Lehmann's bounds on three ¹A′ levels of BeLiHe⁷⁺ (isosceles triangle with apex angle 90°, R = 0.8 bohr)

Two electrons move in the continuum around fixed nuclei: Li and He are each a distance R from Be, at an angle of 90°, where R = 0.8. In atomic units Ĥ = h₁ + h₂ + 1/r₁₂, with h = −∇²/2 − 3/r_Li − 4/r_Be − 2/r_He. Energies omit the nuclear repulsion, 8/0.8 + 12/0.8 + 6/1.1314 ≈ 30.303. The point group is Cs, with Li at (0.56, 0, 0), Be at (−0.20, −0.25, 0) and He at (−0.45, 0.51, 0). In the sector ¹A′ (totally symmetric), the levels are E₀ ≤ E₁ ≤ …, with each multiplet counted once. Enclose the lowest few together.

Energy bounds are rounded outwards (lower ones and ρ down, upper ones up), and certified gaps are rounded up. Heights above E₀ and their percentages come from the printed bounds.

The states of h below −2.94 are counted by the eigenvalues above 1 of its Birman–Schwinger kernel. Expanding that in 1518 Sturmians, with a bound on the rest, shows that eigenvalue number 15 is at most 0.966, so there are only 14: 10×a′ + 4×a″. Gaussian orbitals |i⟩ approximate those, and 5×a′ + 3×a″ more allow for correlation. Bounds on their residuals prove h ≥ Σ eᵢ|i⟩⟨i| − 2.94(1 − P), where P projects on all 22. These are the main ones used below, with their radius about the centre of charge, their mean inverse distance from each kind of centre (which shows where they sit) and their e:

orbital | √⟨r²⟩ | ⟨1/r_Li⟩ | ⟨1/r_Be⟩ | ⟨1/r_He⟩ | e
1a′ | 0.498 | 1.53 | 3.72 | 1.31 | −14.582
2a′ | 0.716 | 3.05 | 1.74 | 0.97 | −10.137
3a′ | 0.824 | 1.02 | 1.51 | 2.39 | −8.387
4a′ | 1.2 | 0.94 | 1.29 | 0.91 | −5.790
5a′ | 1.2 | 1.14 | 1.14 | 0.99 | −4.876
6a′ | 1.3 | 1.09 | 0.89 | 1.05 | −4.777

Without repulsion a configuration has its bare energy, the sum of its e. A state with an electron outside P is only known to lie above −14.582 − 2.94 = −17.522, a ceiling on every bound from these orbitals. Bazley's projection restores part of the repulsion: by Cauchy–Schwarz, 1/r₁₂ is at least the operator that is (Q r₁₂ Q)⁻¹ on a set Q of configurations and 0 elsewhere, so that replacement lowers every level.

Alone in Q, a configuration is lifted by 1/⟨r₁₂⟩, which is less than its true ⟨1/r₁₂⟩, while the others stay at their bare energies. The lowest few are:

sector | configuration | bare | ⟨r₁₂⟩ | bare + 1/⟨r₁₂⟩ | ⟨1/r₁₂⟩
¹A′ | (1a′)² | −14.582 − 14.582 = −29.164 | 0.5796 | −27.44 | 2.34
¹A′ | 1a′ 2a′ | −14.582 − 10.137 = −24.719 | 0.7436 | −23.37 | 1.85
¹A′ | 1a′ 3a′ | −14.582 − 8.387 = −22.969 | 0.8550 | −21.80 | 1.55
¹A′ | 1a′ 4a′ | −14.582 − 5.790 = −20.372 | 1.119 | −19.48 | 1.24
¹A′ | (2a′)² | −10.137 − 10.137 = −20.274 | 0.7598 | −18.96 | 1.88
¹A′ | 1a′ 5a′ | −14.582 − 4.876 = −19.458 | 1.137 | −18.58 | 1.14
¹A′ | 1a′ 6a′ | −14.582 − 4.777 = −19.359 | 1.336 | −18.61 | 0.933

That projection supplies a ρ ≤ Eₙ. Take the lowest n Ritz functions ψ of K correlated Gaussians, with upper bounds λ and residuals r = (Ĥ − λ)ψ. If their matrix of (Ĥ − x)(Ĥ − ρ) has k negative eigenvalues, then at least k levels lie between x and ρ, so Eₙ₋ₖ > x. That is Lehmann's bound. Even with half its kinetic energy, h is certified to stay above −24. So with T the electrons' kinetic energy and any s > 0, Ĥ + c ≥ (T + s)/2 for c = 48 + s/2. Dividing the product by Ĥ + c gives a weighted bound, in which (ρ + c)μ takes the place of ‖r‖² when x is near λ, for a certified μ ≥ 2⟨r|(T + s)⁻¹|r⟩. For comparison, "one by one" estimates the gap from applying that to single functions from the top down, each taking as its ρ the better of the result for the level above and Bazley's bound on it.

¹A′ has 15·16/2 (a′⊗a′) + 7·8/2 (a″⊗a″) = 148 configurations. With Q made from the lowest orbitals:

orbitals | size of Q | E₀ ≥ | E₁ ≥ | E₂ ≥ | E₃ ≥
1 | 1 | −27.439 | −24.719 | −22.969 | −20.372
2 | 3 | −27.379 | −23.294 | −22.969 | −20.372
3 | 6 | −27.346 | −23.289 | −21.757 | −20.372
4 | 7 | −27.340 | −23.289 | −21.756 | −20.372
6 | 16 | −27.299 | −23.275 | −21.748 | −19.432
9 | 31 | −27.289 | −23.229 | −21.734 | −19.427
14 | 65 | −27.269 | −23.221 | −21.692 | −19.381
18 | 106 | −27.236 | −23.164 | −21.640 | −19.378
22 | 148 | −27.138 | −23.078 | −21.625 | −19.283

Take n = 3, ρ = −19.283, s = 10 and c = 53. In brackets is each Ritz value's gap to its weighted lower bound, with both rounded outwards:

K | λ₀ | λ₁ | λ₂ | seconds
12 | −26.819 (1.316) | −22.713 (4.887) | −21.124 (5.049) | 0.7
24 | −26.927 (0.441) | −22.862 (1.449) | −21.397 (2.179) | 1.4
48 | −26.961 (0.116) | −22.930 (0.330) | −21.459 (0.718) | 3.2
96 | −26.970 (0.019) | −22.943 (0.064) | −21.479 (0.136) | 9.9
192 | −26.9721 (0.0027) | −22.946 (0.011) | −21.483 (0.021) | 32
384 | −26.97239 (0.00037) | −22.9466 (0.0013) | −21.4838 (0.0027) | 130

At K = 384, the certified gaps compare with the estimates from the matrix's diagonal alone:

level | ‖r‖²/(ρ − λ) | unweighted gap | μ(ρ + c)/(ρ − λ) | weighted gap | one by one
E₀ | 3.06/7.68939 ≈ 0.40 | 0.41 | 8.22×10⁻⁵·33.717/7.68939 ≈ 0.00036 | 0.00037 | 0.00061
E₁ | 3.02/3.6636 ≈ 0.82 | 0.83 | 0.000134·33.717/3.6636 ≈ 0.0012 | 0.0013 | 0.0029
E₂ | 2.51/2.2008 ≈ 1.1 | 1.2 | 0.000168·33.717/2.2008 ≈ 0.0026 | 0.0027 | 0.0026

level | leading configurations (uncertified) | best enclosure | height above E₀
E₀ | (1a′)² 98% | [−26.97276, −26.97239] | —
E₁ | 1a′ 2a′ 96% | [−22.9479, −22.9466] | [4.02449, 4.02616] (±0.021%)
E₂ | 1a′ 3a′ 97% | [−21.4865, −21.4838] | [5.48589, 5.48896] (±0.028%)